Entropy of a five-state model with exclusions on the square lattice

Each site of the infinite square lattice is in one of the states a, b, c, d, e. Nearest neighbours may not form the pairs ae, bd, be, cd, ce or dd, in either order. All allowed configurations have weight 1. Bound κ = lim Z^(1/N), where Z sums these weights on a rectangle of N sites with free boundaries. The entropy per site is ln κ.

Bounds are rounded outwards (lower ones down, upper ones up), and the gaps between them come from the printed numbers.

Let λₙ and μₙ be the growth factors of Z per row on an open strip and on a cylinder, with rows of n sites. Building Z column by column instead uses a matrix S that is symmetric, because the weights are mirror symmetric. Rayleigh's principle for S, with half of a strip as trial vector, gives κ^(n−m) ≥ λₙ/λₘ for odd m < n, and tr Sⁿ gives κⁿ ≤ μₙ for even n (Calkin–Wilf).

Each growth factor is the top eigenvalue of a transfer matrix T. Rows equivalent under spatial symmetry or exchanging b with c form one class, as do those joined by a slash, which continue alike. Entry (i, j) sums the weights of all rows of class j that can follow one of class i. Rows that are forbidden, or that nothing can follow, are left out.

Strip of 1, on a, b, d, e: T = [1 2 1 0; 1 2 0 0; 1 0 0 1; 0 0 1 1] has the characteristic factor x⁴ − 4x³ + x² + 6x − 2, so λ₁ ≈ 3.1358.
Strip of 2, on aa, ab, ad, bb/bc, de, ee: T = [1 4 2 4 0 0; 1 4 1 4 0 0; 1 2 1 0 1 0; 1 4 0 4 0 0; 0 0 1 0 1 1; 0 0 0 0 2 1] maps (89, 86, 32, 82, 4, 1) to (825, 793, 297, 761, 37, 9), so 9 ≤ λ₂ ≤ 297/32. Numerically, λ₂ ≈ 9.2528. Closing it changes nothing, so μ₂ = λ₂.
Strip of 3, on aaa, aab, aad, aba, abb/abc, ada, ade, bab/bac, bad, bbb/bbc/bcb, dad, ded, dee, ede, eee: T = [1 4 2 2 8 1 0 4 4 8 1 0 0 0 0; 1 4 1 2 8 1 0 4 2 8 0 0 0 0 0; 1 2 1 2 4 1 1 0 0 0 0 0 0 0 0; 1 4 2 2 8 0 0 4 4 8 1 0 0 0 0; 1 4 1 2 8 0 0 4 2 8 0 0 0 0 0; 1 4 2 0 0 0 0 4 4 0 1 1 0 0 0; 0 0 1 0 0 0 0 0 2 0 1 1 1 0 0; 1 4 0 2 8 1 0 4 0 8 0 0 0 0 0; 1 2 0 2 4 1 1 0 0 0 0 0 0 0 0; 1 4 0 2 8 0 0 4 0 8 0 0 0 0 0; 1 0 0 2 0 1 2 0 0 0 0 0 0 1 0; 0 0 0 0 0 1 2 0 0 0 0 0 0 1 1; 0 0 0 0 0 0 1 0 0 0 0 0 1 1 1; 0 0 0 0 0 0 0 0 0 0 1 1 2 0 1; 0 0 0 0 0 0 0 0 0 0 0 1 2 1 1], so λ₃ ≈ 27.855.
Cylinder of 3, on aaa, aab, aad, abb/abc, bbb/bbc, dee, eee: T = [1 6 3 12 8 0 0; 1 6 2 12 8 0 0; 1 4 2 4 0 0 0; 1 6 1 12 8 0 0; 1 6 0 12 8 0 0; 0 0 0 0 0 2 1; 0 0 0 0 0 3 1] has the characteristic factor x³ − 29x² + 39x + 162, so μ₃ ≈ 27.358.
Cylinder of 4, on aaaa, aaab, aaad, aabb/aabc, abab/abac, abad, abbb/abbc/abcb, adad, aded, bbbb/bbbc/bbcc/bcbc, dede, deee, eeee: T = [1 8 4 16 8 8 32 2 0 16 0 0 0; 1 8 3 16 8 6 32 1 0 16 0 0 0; 1 6 3 8 4 4 8 1 1 0 0 0 0; 1 8 2 16 8 4 32 0 0 16 0 0 0; 1 8 2 16 8 4 32 1 0 16 0 0 0; 1 6 2 8 4 4 8 1 1 0 0 0 0; 1 8 1 16 8 2 32 0 0 16 0 0 0; 1 4 2 0 4 4 0 1 2 0 1 0 0; 0 0 1 0 0 2 0 1 2 0 1 1 0; 1 8 0 16 8 0 32 0 0 16 0 0 0; 0 0 0 0 0 0 0 1 2 0 1 2 1; 0 0 0 0 0 0 0 0 1 0 1 3 1; 0 0 0 0 0 0 0 0 0 0 2 4 1], so μ₄ ≈ 82.471.

Each eigenvalue lies between a Rayleigh quotient and the largest ratio (Tv)ᵢ/vᵢ of a positive vector (Collatz–Wielandt), and what follows uses those enclosures unrounded, or the exact values. The table takes the best m, and gives the least gap so far in ln κ over the entropy, Δ ≈ 1.10 per site. The times at n = 3 and 5 include finding μₙ.
n | m | κ ≥ | κ ≤ | gap/Δ | time
2 | 1 | 2.9507 | 3.0419 | 2.8% | <0.01 s
3 | 1 | 2.9804 | – | 1.9% | 0.01 s
4 | 3 | 3.01280 | 3.01353 | 0.022% | 0.02 s
5 | 3 | 3.01304 | – | 0.015% | 0.07 s
6 | 5 | 3.0133454 | 3.0133555 | 0.00030% | 0.6 s
7 | 5 | 3.0133491 | – | 0.00019% | 0.6 s
8 | 7 | 3.01335373 | 3.01335390 | 5.1×10⁻⁶% | 21 s

Parity matters here: μ₃^(1/3) = 3.01320 is below κ. The trial vector may also weight the states a, b, c, d, e along each side of the strip: (3, 3, 3, 1, 0) lifts √(λ₃/λ₁) from 2.980411 to 3.013257, and (3, 5, 1, 1, 0) lifts √(λ₅/λ₃) from 3.0130478 to 3.0133523.

Altogether 1.103053654 ≤ ln κ ≤ 1.103053711. With activities exp(∓0.001) for state a, μ₈ gives κ ≤ 3.01231799 and κ ≤ 3.01439089. By convexity, with κ ≥ 3.01335373, its share ρ of the sites obeys 0.34377 ≤ ρ ≤ 0.34413.